The scattering parameter of the finite-range potential r in the d wave, bounded by its Born series

In the continuum in three dimensions, H = −∇² + g v(r) (ħ = 1, mass ½), with v(r) = r for r < 1 and v = 0 beyond. At zero energy and ℓ = 2 the radial function R approaches r² − a/r³. How tightly do N Born terms confine a at g = 80 and g = −23, and what changes with ℓ = 3?

Bounds are rounded outwards (lower ones down, upper ones up), as is the limit on the eigenvalues x, but coefficients in formulas go to the nearest. Percentages, except shares of μ, come from the printed numbers.

Expand R/r² = Σ(−g)ⁿfₙ from the free solution f₀ = 1. Later orders are bounded and solve −fₙ₊₁″ − 6fₙ₊₁′/r = v fₙ with fₙ₊₁′(1) = −5fₙ₊₁(1). Then a = m₀g − m₁g² + m₂g³ − …, with mₙ = fₙ₊₁(1).

v f₀ = r
f₁ = 1/15 − r³/24
m₀ = 1/40 = 0.025
v f₁ = r/15 − r⁴/24
f₂ = 11/3600 − r³/360 + r⁶/1584
m₁ = 1/1100 ≈ 0.0009090909
v f₂ = 11r/3600 − r⁴/360 + r⁷/1584
f₃ = 223/1782000 − 11r³/86400 + r⁶/23760 − r⁹/199584
m₂ = 43/1232000 ≈ 0.00003490260
m₃ = 71/52360000, m₄ = 4869/92153600000, m₅ ≈ 2.060265×10⁻⁹, m₆ ≈ 8.035351×10⁻¹¹

These are moments of a positive measure μ on the eigenvalues x of the Birman–Schwinger kernel K = √v (−∇²)⁻¹ √v, and a = ∫ g dμ/(1 + gx). Here Tr K = 1/15 ≈ 0.066667 and Tr K² = 1/600 ≈ 0.0016667, which exceeds each x², so 0 < x < 1/24. For g > −24, Jensen's inequality for dμ shows that (g/40)/(1 + 2g/55) is below a for repulsion and above it for attraction. For x dμ it gives a ≤ g/40 − (g²/1100)/(1 + 43g/1120). For (1 − 24x)dμ, whose mean is (m₁ − 24m₂)/(m₀ − 24m₁) = 11/490, it gives a ≥ (343g/49720)/(1 + 11g/490) + (45g/2486)/(1 + g/24). With m₀m₂ − m₁² = 1/21683200, m₀m₃ − m₁m₂ = 1/460768000 and m₁m₃ − m₂² = 3/206424064000, the two-point Gauss rule sharpens the first formula to (g/40 + g²/3740)/(1 + 4g/85 + 3g²/9520). Decimals are shown rounded, while these formulas, the Born sums and the bounds use unrounded ones. The tables use such rules for N moments, fixing nodes at the ends of the range as needed (Radau, Lobatto), and gaps are relative to a as found by direct integration.

At g = 80 the series diverges, its radius being below m₀/m₁ ≈ 27.50:
N | Born sum | lower | upper | gap
1 | 2.000 | 0.461 | 2.00 | 281%
2 | −3.818 | 0.511 | 0.658 | 27%
3 | 14.05 | 0.531 | 0.571 | 7.3%
4 | −41.49 | 0.5472 | 0.561 | 2.5%
5 | 131.6 | 0.54764 | 0.54878 | 0.21%
6 | −408.4 | 0.548448 | 0.54868 | 0.042%
7 | 1277 | 0.548452 | 0.5484673 | 0.0028%
Direct integration (uncertified) gives 0.5484649, so the upper bound has 91% of the slack at N = 4. The hard sphere's a ≤ 1 beats the upper bound up to N = 1.

At g = −23 the sector has no bound state, since 23 < 24:
N | Born sum | lower | upper | gap
1 | −0.5750 | −13.80 | −0.57 | 256%
2 | −1.056 | −12.12 | −3.51 | 167%
3 | −1.481 | −10.33 | −4.68 | 109%
4 | −1.860 | −8.51 | −5.140 | 65%
5 | −2.200 | −5.60 | −5.1616 | 8.5%
6 | −2.505 | −5.208 | −5.163757 | 0.86%
7 | −2.779 | −5.1651 | −5.1638109 | 0.025%
Direct integration (uncertified) gives −5.1638137, so the four-term sum misses by 64% and the Gauss rule by 0.46%.

With ℓ = 3, R approaches r³ − a/r⁴, R/r³ = Σ(−g)ⁿfₙ, f₀ = 1 and −fₙ₊₁″ − 8fₙ₊₁′/r = v fₙ with fₙ₊₁′(1) = −7fₙ₊₁(1):
v f₀ = r
f₁ = 1/21 − r³/30
m₀ = 1/70 ≈ 0.01428571
v f₁ = r/21 − r⁴/30
f₂ = 13/8820 − r³/630 + r⁶/2340
m₁ = 1/3185 ≈ 0.0003139717
v f₂ = 13r/8820 − r⁴/630 + r⁷/2340
f₃ = 283/7223580 − 13r³/264600 + r⁶/49140 − r⁹/336960
m₂ = 53/7134400 ≈ 7.428796×10⁻⁶
m₃ = 17/94887520
Now Tr K = 1/21 ≈ 0.047619 and Tr K² = 1/1470 ≈ 0.00068027, so 0 < x < 1/38. For g > −38, (900g/186823)/(1 + 113g/8400) + (2527g/266890)/(1 + g/38) ≤ a ≤ g/70 − (g²/3185)/(1 + 53g/2240). At g = 80 that is 0.4295 ≤ a ≤ 0.449, around the integrated 0.43767, a gap of 4.5% instead of 7.3%. The Gauss rule (g/70 + g²/8645)/(1 + 4g/133 + 3g²/21280) gives a ≥ 0.43710. Numerically, the largest x is 1/41.13 instead of 1/25.64, and its share of μ 87% instead of 91%.